Ranking six arrangements of two electrons on charges 3/2, 1, 3/2, 3/2 and 3/2 at R = 1.5 bohr

Two electrons (three for doublets and quartets) move in the continuum around fixed charges Z = 3/2, 3/2, 3/2, 3/2 and 1. In atomic units Ĥ is the sum of h = −∇²/2 − ΣZ/r for each electron and the Coulomb energies among the electrons and among the centres. With R = 1.5, the shapes are:
(a) X(1) and X(2) are the poles of a trigonal bipyramid with every edge R, and X(3), X(4) and X(5) go round its equator, with charges (3/2, 1, 3/2, 3/2, 3/2) (C3v)
(b) X(1) and X(2) are the poles of a trigonal bipyramid with every edge R, and X(3), X(4) and X(5) go round its equator, with charges (3/2, 3/2, 3/2, 3/2, 1) (C2v, with X(1) at (0, 1.22, 0.06))
(c) X(2), X(3), X(4) and X(5) go round a square, at a distance R from X(1) at its centre, with charges (1, 3/2, 3/2, 3/2, 3/2) (D4h, in the xy plane, with X(2) at (1.50, 0, 0))
(d) X(2), X(3), X(4) and X(5) go round a square, at a distance R from X(1) at its centre, with charges (3/2, 3/2, 3/2, 3/2, 1) (C2v, in the yz plane)
(e) X(2), X(3), X(4) and X(5) form a regular tetrahedron, at a distance R from X(1) at its centre, with charges (1, 3/2, 3/2, 3/2, 3/2) (Td)
(f) X(2), X(3), X(4) and X(5) form a regular tetrahedron, at a distance R from X(1) at its centre, with charges (3/2, 3/2, 3/2, 3/2, 1) (C3v)
How are their lowest singlets, triplets, doublets and quartets ordered?

Bounds are rounded outwards (lower ones down, upper ones up). Widths come from the printed bounds.

Each shape's own Coulomb energy, and certified bounds on its lowest one-electron levels, are:

shape | centres' energy | lower bounds on the levels of h
(a) | 3·(3/2)/1.5 + 6·(9/4)/1.5 + (3/2)/2.449 ≈ 12.612 | 1a₁ −5.516, 2a₁ −4.093, 1e −4.044
(b) | 4·(3/2)/1.5 + 5·(9/4)/1.5 + (9/4)/2.449 ≈ 12.419 | 1a₁ −5.418, 1b₂ −4.216, 1b₁ −4.022
(c) | 4·(3/2)/1.5 + 4·(9/4)/2.121 + 2·(9/4)/3 ≈ 9.743 | 1a₁g −4.454, 1eu −3.657, 1b₁g −3.150
(d) | (3/2)/1.5 + 3·(9/4)/1.5 + 2·(3/2)/2.121 + 2·(9/4)/2.121 + (3/2)/3 + (9/4)/3 ≈ 10.286 | 1a₁ −4.817, 1b₂ −3.776, 2a₁ −3.650
(e) | 4·(3/2)/1.5 + 6·(9/4)/2.4495 ≈ 9.511 | 1a₁ −4.410, 1t₂ −3.491, 2a₁ −2.666
(f) | (3/2)/1.5 + 3·(9/4)/1.5 + 3·(3/2)/2.4495 + 3·(9/4)/2.4495 ≈ 10.093 | 1a₁ −4.790, 1e −3.630, 2a₁ −3.320

The electrons' repulsion is positive, so filling those levels gives a lower bound, called bare. Bazley's bound restores part of the repulsion, by the Cauchy–Schwarz inequality 1/r₁₂ ≥ (Q r₁₂ Q)⁻¹ on a set Q of orbital pairs. Correlated Gaussians give the upper bound. If that lies below Bazley's bound ρ on the next level of the same symmetry (or a later one, if several are treated together), their residual, weighted by the inverse kinetic energy, gives a third lower bound (Temple and Lehmann). The lowest singlet has no node and so is totally symmetric, while for other spins the lower bounds are taken over every symmetry and Gaussians are tried in the likeliest. The leading configurations' weights are uncertified. Energies below include the centres' own, unrounded. Each enclosure's width is divided by the difference between the table's highest and lowest upper bounds, and braces group overlapping enclosures.

singlet | lowest found | bare | Bazley | best enclosure | width
(a) | ¹A₁ (1a₁)² 98% | 1.580 | 2.458 | [2.502927, 2.503070] | 0.013%
(b) | ¹A₁ (1a₁)² 97% | 1.582 | 2.442 | [2.4855282, 2.4855493] | 0.0019%
(c) | ¹A₁g (1a₁g)² 96% | 0.834 | 1.551 | [1.5784162, 1.5784449] | 0.0026%
(d) | ¹A₁ (1a₁)² 95% | 0.651 | 1.500 | [1.542466, 1.542606] | 0.013%
(e) | ¹A₁ (1a₁)² 96% | 0.691 | 1.417 | [1.449897, 1.450013] | 0.011%
(f) | ¹A₁ (1a₁)² 95% | 0.512 | 1.363 | [1.417438, 1.417544] | 0.0098%

So (f) < (e) < (d) < (c) < (b) < (a), with (f) the lowest of these by at least 0.032353. Of 15 comparisons with the upper bounds, the bare bounds settle 8, Bazley's 13 and the best 15. Without the centres' energy the order is (a) < (b) < (d) < (f) < (c) < (e).

triplet | lowest found | bare | Bazley | best enclosure | width
(a) | ³A₁ 1a₁ 2a₁ 99% | 3.003 | 3.614 | [3.632648, 3.632940] | 0.019%
(b) | ³B₂ 1a₁ 1b₂ 99% | 2.784 | 3.372 | [3.3911058, 3.3911226] | 0.0011%
(c) | ³Eu 1a₁g 1eu 99% | 1.631 | 2.127 | [2.134820, 2.134972] | 0.010%
(d) | ³B₂ 1a₁ 1b₂ 99% | 1.692 | 2.235 | [2.2464547, 2.2465399] | 0.0057%
(e) | ³T₂ 1a₁ 1t₂ 99% | 1.610 | 2.113 | [2.1277928, 2.1278508] | 0.0039%
(f) | ³E 1a₁ 1e 99% | 1.672 | 2.220 | [2.238530, 2.238821] | 0.019%

So (e) < (c) < (f) < (d) < (b) < (a), with (e) the lowest of these by at least 0.0069692. Of 15 comparisons with the upper bounds, the bare bounds settle 8, Bazley's 13 and the best 15. Without the centres' energy the order is (b) < (a) < (d) < (f) < (c) < (e).

doublet | lowest found | bare | Bazley | best enclosure | width
(a) | ²A₁ | −2.513 | −0.328 | [−0.2994, −0.2396] | 7.5%
(b) | ²B₂ | −2.634 | −0.498 | [−0.41881, −0.41018] | 1.1%
(c) | ²Eu | −2.823 | −1.028 | [−0.9969, −0.9788] | 2.3%
(e) | ²T₂ | −2.800 | −1.020 | [−0.9928, −0.9575] | 4.4%
(f) | ²E | −3.118 | −1.131 | [−1.1199, −1.0416] | 9.8%

No doublet was sought for (d). For the others (f) < {(c), (e)} < (b) < (a), with (f) the lowest of these by at least 0.0447. Of 10 comparisons with the upper bounds, the bare bounds settle 0, Bazley's 9 and the best 9. Without the centres' energy the order is (a) < (b) < (f) < (c) < (e).

quartet | lowest found | bare | Bazley | best enclosure | width
(a) | ⁴E | −1.041 | 0.794 | [0.794, 0.8442] | 3.6%
(b) | ⁴A₂ | −1.238 | 0.567 | [0.5959, 0.6162] | 1.5%
(c) | ⁴A₂g | −2.026 | −0.558 | [−0.54388, −0.53926] | 0.33%
(e) | ⁴T₁ | −1.881 | −0.447 | [−0.42177, −0.41337] | 0.61%
(f) | ⁴A₂ | −1.958 | −0.424 | [−0.39269, −0.38305] | 0.70%

No quartet was sought for (d). For the others (c) < (e) < (f) < (b) < (a), with (c) the lowest of these by at least 0.11749. Of 10 comparisons with the upper bounds, the bare bounds settle 0, Bazley's 9 and the best 10. Without the centres' energy the order is {(b), (a)} < (f) < (c) < (e).